A wire network of eight cells at flux 2/5 per square

· 1 1 · ·
2 2 3 3 4
2 2 5 6 4
· 7 7 8 ·

Equal digits mark the unit squares of one cell, and thin wires follow the cells' outlines. With f = 2/5 flux quanta per square, bound the lowest eigenvalue λ of (−i d/ds − a)², where a is the vector potential along a wire and junctions are Kirchhoff. In a superconductor, λ sets the Little–Parks shift of Tc.

Bounds are rounded outwards (lower ones down, upper ones up). Percentages come from the printed bounds.

From the picture's lower left corner, the junctions are at A(1, 3), B(2, 3), C(3, 3), D(4, 3), E(2, 2), F(3, 2), G(4, 2), H(1, 1), I(2, 1), J(3, 1), K(4, 1), L(3, 0). A ring of length P whose flux is δ from an integer costs at least (2πδ/P)². Share out each wire's kinetic energy among rings:

cells enclosed | wires | P | flux | level | share | share×level ≥
1 | AB AC BC | 6 | 4/5 | π²/225 | 1/4 | 0.0109
2 | AB AH BE EI HI | 8 | 8/5 | π²/100 | 1/4 | 0.0246
4 | DG DK GK | 6 | 4/5 | π²/225 | 1/2 | 0.0219
5 | EF EI FJ IJ | 4 | 2/5 | π²/25 | 1/4 | 0.0986
8 | JK JL KL | 4 | 2/5 | π²/25 | 1/4 | 0.0986
1, 2 | AC AH BC BE EI HI | 12 | 12/5 | π²/225 | 1/4 | 0.0109
1, 3 | AB AC BE CD DG EF FG | 10 | 8/5 | 4π²/625 | 1/4 | 0.0157
3, 4 | BC BE CD DK EF FG GK | 10 | 8/5 | 4π²/625 | 1/4 | 0.0157
5, 7, 8 | EF EI FJ HI HL JK KL | 10 | 8/5 | 4π²/625 | 1/4 | 0.0157
6, 7, 8 | FG FJ GK HI HL IJ KL | 10 | 8/5 | 4π²/625 | 1/4 | 0.0157
2, 3, 5, 7 | AB AH BC CD DG FG FJ HL JL | 14 | 18/5 | 4π²/1225 | 1/4 | 0.0080
1, 2, 3, 4, 5, 6, 7 | AC AH CD DK HL JK JL | 18 | 28/5 | 4π²/2025 | 1/4 | 0.0048

No wire's shares may exceed 1 in all, and each wire collects share×level from every ring through it. The phase θ is for later.

wire | cells beside it | ℓ | θ = 2πf∫x dy | share used | cost per probability
AB | 1, 2 | 1 | 0 | 1 | 0.0109 + 0.0246 + 0.0157 + 0.0080 = 0.0592
AC | 1 | 4 | −8π/5 | 1 | 0.0109 + 0.0109 + 0.0157 + 0.0048 = 0.0423
AH | 2 | 4 | 0 | 1 | 0.0246 + 0.0109 + 0.0080 + 0.0048 = 0.0483
BC | 1, 3 | 1 | 0 | 1 | 0.0109 + 0.0109 + 0.0157 + 0.0080 = 0.0455
BE | 2, 3 | 1 | −8π/5 | 1 | 0.0246 + 0.0109 + 0.0157 + 0.0157 = 0.0669
CD | 3 | 1 | 0 | 1 | 0.0157 + 0.0157 + 0.0080 + 0.0048 = 0.0442
DG | 3, 4 | 1 | −16π/5 | 1 | 0.0219 + 0.0157 + 0.0080 = 0.0456
DK | 4 | 4 | −8π | 1 | 0.0219 + 0.0157 + 0.0048 = 0.0424
EF | 3, 5 | 1 | 0 | 1 | 0.0986 + 0.0157 + 0.0157 + 0.0157 = 0.1457
EI | 2, 5 | 1 | −8π/5 | 1 | 0.0246 + 0.0986 + 0.0109 + 0.0157 = 0.1498
FG | 3, 6 | 1 | 0 | 1 | 0.0157 + 0.0157 + 0.0157 + 0.0080 = 0.0551
FJ | 5, 6 | 1 | −12π/5 | 1 | 0.0986 + 0.0157 + 0.0157 + 0.0080 = 0.1380
GK | 4, 6 | 1 | −16π/5 | 1 | 0.0219 + 0.0157 + 0.0157 = 0.0533
HI | 2, 7 | 1 | 0 | 1 | 0.0246 + 0.0109 + 0.0157 + 0.0157 = 0.0669
HL | 7 | 3 | −4π/5 | 1 | 0.0157 + 0.0157 + 0.0080 + 0.0048 = 0.0442
IJ | 5, 7 | 1 | 0 | 1/2 | 0.0986 + 0.0157 = 0.1143
JK | 6, 8 | 1 | 0 | 3/4 | 0.0986 + 0.0157 + 0.0048 = 0.1191
JL | 7, 8 | 1 | −12π/5 | 3/4 | 0.0986 + 0.0080 + 0.0048 = 0.1114
KL | 8 | 2 | −16π/5 | 3/4 | 0.0986 + 0.0157 + 0.0157 = 0.1300

The cheapest wire bounds the whole, so λ ≥ 0.0423, set by AC. From above, London's trial state has constant modulus. If its phase winds (1, 2, 1, 1, 0, 0, 1, 0) times around the cells, its loop currents 2πj obey Kirchhoff's equations, with lengths as resistances and winding − flux as the source:

6j₁ − j₂ − j₃ = 1 − 4/5
−j₁ + 8j₂ − j₃ − j₅ − j₇ = 2 − 8/5
−j₁ − j₂ + 6j₃ − j₄ − j₅ − j₆ = 1 − 4/5
−j₃ + 6j₄ − j₆ = 1 − 4/5
−j₂ − j₃ + 4j₅ − j₆ − j₇ = −2/5
−j₃ − j₄ − j₅ + 4j₆ − j₈ = −2/5
−j₂ − j₅ + 6j₇ − j₈ = 1 − 4/5
−j₆ − j₇ + 4j₈ = −2/5

Thus j ≈ (0.0386, 0.0362, −0.0047, 0.0042, −0.1366, −0.1704, −0.0075, −0.1445), and Σj×(right side) ≈ 0.2012. Times 4π², over the total length 31, this gives λ ≤ 0.2563. The windings (1, 2, 1, 1, 0, 0, 1, 1) give the next-lowest value, 0.2578.

Solving on each wire gives an exact count. The levels below k² number Σ⌊kℓ/π⌋ plus the negative pivots of the Hermitian matrix with diagonal Σ cot kℓ and off-diagonals −Σexp(iθ)/sin kℓ.

Here every kℓ is below π, so only the pivots count.

k | pivots, A to L | count
0.3479 | 3.12, 5.51, 3.33, 3.11, 4.96, 6.54, 3.59, 1.84, 4.08, 7.05, 0.831, 0.077 | 0
0.348 | 3.12, 5.51, 3.32, 3.11, 4.95, 6.53, 3.59, 1.83, 4.08, 7.04, 0.805, −0.018 | 1

The count gives 0.121034 ≤ λ ≤ 0.121104. The rings reach 35% of that upper bound, and London's exceeds it by 112%.

The three methods at this and other fields:

flux f | rings' bound, best shares | λ | London's bound | windings
1/20 | 0.0269 | 0.0431 to 0.0432 | 0.0454 | (0, 0, 0, 0, 0, 0, 0, 0)
1/10 | 0.0476 | 0.101 to 0.102 | 0.116 | (0, 1, 0, 0, 0, 0, 0, 0)
1/5 | 0.0415 | 0.151 to 0.152 | 0.229 | (0, 1, 1, 0, 0, 0, 1, 0)
3/10 | 0.0678 | 0.147 to 0.148 | 0.218 | (1, 1, 1, 1, 0, 0, 1, 0)
2/5 | 0.0447 | 0.121034 to 0.121104 | 0.257 | (1, 2, 1, 1, 0, 0, 1, 0)
1/2 | 0.0498 | 0.0712 to 0.0713 | 0.200 | (1, 2, 1, 1, 0, 1, 1, 0)